A dilute three-dimensional Bose gas with two repulsive steps

Spinless bosons fill space, with ħ = mass = 1 and a pair potential v(r) that is 9 up to r = 0.2, 2.25 up to r = 1 and 0 beyond. We bound the ground-state energy per particle, e, in the thermodynamic limit, at the densities n = 0.0002, n = 2×10⁻⁸, n = 10⁻¹¹ and n = 5×10⁻¹⁴.

Bounds on e are rounded outwards (lower ones down, upper ones up), and the gaps between them come from the printed numbers. Each k² is rounded down.

Solve ∇²f = vf outwards, with sinh(κr)/r and cosh(κr)/r, κ = √v: κ = 3 gives f′/f = 0.5861 at r = 0.2 and κ = 1.5 gives f′/f = 0.6656 at r = 1. Matching 1 − a/r gives the scattering length a = 0.6656/1.6656 = 0.3996. Energies marked * are in units of the dilute limit, 2πna. The mean field would give e* ≤ 1.922.

Dyson's lemma. If −∇²f + vf = k²f has f > 0 and f′ ≥ 0 up to R, then integrating along rays in the other particles' Voronoi cells gives H ≥ k²X/2, where X counts the particles with a neighbour within R. The others form a packing, so their share is at most √2/(nR³) (Hales), and e ≥ k²(1 − share)/2.

From above, take such an f with f′(b) just above 0, scaled to 1 from b on. Its product over pairs has e = (n/2)∫g(v − ½∇²ln f) (Jackson–Feenberg). The bracket is nonnegative, and as f ≤ 1 the pair distribution obeys g ≤ f²/(1 − h)², with h = n∫(1 − f²). So e ≤ e₂/(1 − h)², where e₂ = (n/2)∫(f′² + vf²).

Quantity | n = 0.0002 | n = 2×10⁻⁸ | n = 10⁻¹¹ | n = 5×10⁻¹⁴
na³ | 0.0000128 | 1.28×10⁻⁹ | 6.38×10⁻¹³ | 3.19×10⁻¹⁵
R | 24 | 530 | 7000 | 41000
k² | 0.0000893 | 8.06×10⁻⁹ | 3.49×10⁻¹² | 1.73×10⁻¹⁴
packed share | 0.5115 | 0.475 | 0.412 | 0.410
e* ≥ | 0.0434 | 0.0421 | 0.0408 | 0.0406
b | 8 | 200 | 2000 | 15000
h | 0.01316 | 0.000806 | 0.0000403 | 0.0000113
e₂* | 1.06312 | 1.0024 | 1.00024 | 1.0000
e* ≤ | 1.0917 | 1.0041 | 1.0004 | 1.0001

Cells (Lieb–Yngvason). In Neumann cells of side ℓ, keep a share η of the kinetic energy, with gap Δ = ηπ²/(2ℓ²), and turn the rest into UX, with U = (1 − η)k²/2. In the constant state |0⟩ of p particles, let q be the chance that a pair is within R, and q₀ ≤ 1 its value without walls. Then ⟨X⟩ ≥ x = p(q/q₀)(1 − (1 − q₀)^(p−1)), and counting pairs gives ⟨X²⟩/⟨X⟩ ≤ w = min(p, p(p − 1)q[2 + (p − 2)(4q₀ + (p − 3)q)]/x). Since X ≥ X|0⟩⟨0|X/⟨X⟩, the cell's energy Eₚ is at least the smaller root of E² − (Δ + Uw)E + ΔUx, and E₁ = 0. If Eₚ ≥ μp − c up to a p at which Eₚ ≥ μp, superadditivity extends that to all p, and e ≥ μ − c/(nℓ³). The tables show a few p, and their x, w and Eₚ* use unrounded inputs.

n = 0.0002: ℓ = 22, R = 9.2, k² = 0.00166 and η = 0.31 give Δ* = 6.29, U* = 1.14 and q = 0.1818. Take μ* = 0.3166.
p | 2 | 4 | 6
x | 0.3636 | 1.581 | 2.989
w | 2.000 | 4.000 | 6.000
Eₚ* | 0.3160 | 1.172 | 1.911
Eₚ* − μ*p | −0.3172 | −0.0944 | 0.0114
The worst of all p ≤ 6 is p = 2, so e* ≥ 0.3166 − 0.3172/2.1296, which certifies 0.167.

n = 2×10⁻⁸: ℓ = 700, R = 120, k² = 6.97×10⁻⁷ and η = 0.24 give Δ* = 48.1, U* = 5.27 and q = 0.01727. Take μ* = 0.7846.
p | 2 | 3 | 7 | 13 | 19
x | 0.03453 | 0.1025 | 0.6880 | 2.402 | 4.956
w | 2.000 | 2.107 | 2.917 | 5.414 | 9.688
Eₚ* | 0.1498 | 0.4425 | 2.880 | 9.009 | 14.92
Eₚ* − μ*p | −1.4194 | −1.9113 | −2.6122 | −1.1908 | 0.0126
The worst of all p ≤ 19 is p = 7, so e* ≥ 0.7846 − 2.6122/6.86, which certifies 0.403.

n = 10⁻¹¹: ℓ = 12000, R = 1400, k² = 4.37×10⁻¹⁰ and η = 0.12 give Δ* = 164, U* = 7.66 and q = 0.005813. Take μ* = 1.227.
p | 2 | 9 | 18 | 34 | 49
x | 0.01163 | 0.4089 | 1.687 | 5.873 | 11.74
w | 2.000 | 2.488 | 4.028 | 9.569 | 18.42
Eₚ* | 0.08145 | 2.850 | 11.56 | 36.78 | 60.15
Eₚ* − μ*p | −2.37255 | −8.193 | −10.526 | −4.938 | 0.027
The worst of all p ≤ 49 is p = 18, so e* ≥ 1.227 − 10.526/17.28, which certifies 0.617.

n = 5×10⁻¹⁴: ℓ = 86000, R = 7000, k² = 3.49×10⁻¹² and η = 0.08 give Δ* = 425, U* = 12.8 and q = 0.002058. Take μ* = 1.434.
p | 2 | 16 | 32 | 70 | 108
x | 0.004115 | 0.4861 | 1.974 | 9.212 | 21.14
w | 2.000 | 2.541 | 4.201 | 12.93 | 29.08
Eₚ* | 0.04965 | 5.850 | 23.57 | 102.7 | 189.1
Eₚ* − μ*p | −2.81835 | −17.094 | −22.318 | 2.32 | 34.228
The worst of all p ≤ 108 is p = 32, so e* ≥ 1.434 − 22.318/31.8028, which certifies 0.732.

Result | n = 0.0002 | n = 2×10⁻⁸ | n = 10⁻¹¹ | n = 5×10⁻¹⁴
e* ≥, cells reoptimized for Temple's Ux(Δ − Uw)/(Δ − Ux) | 0.143 | 0.376 | 0.606 | 0.728
best gap/upper bound | 85% | 60% | 38% | 27%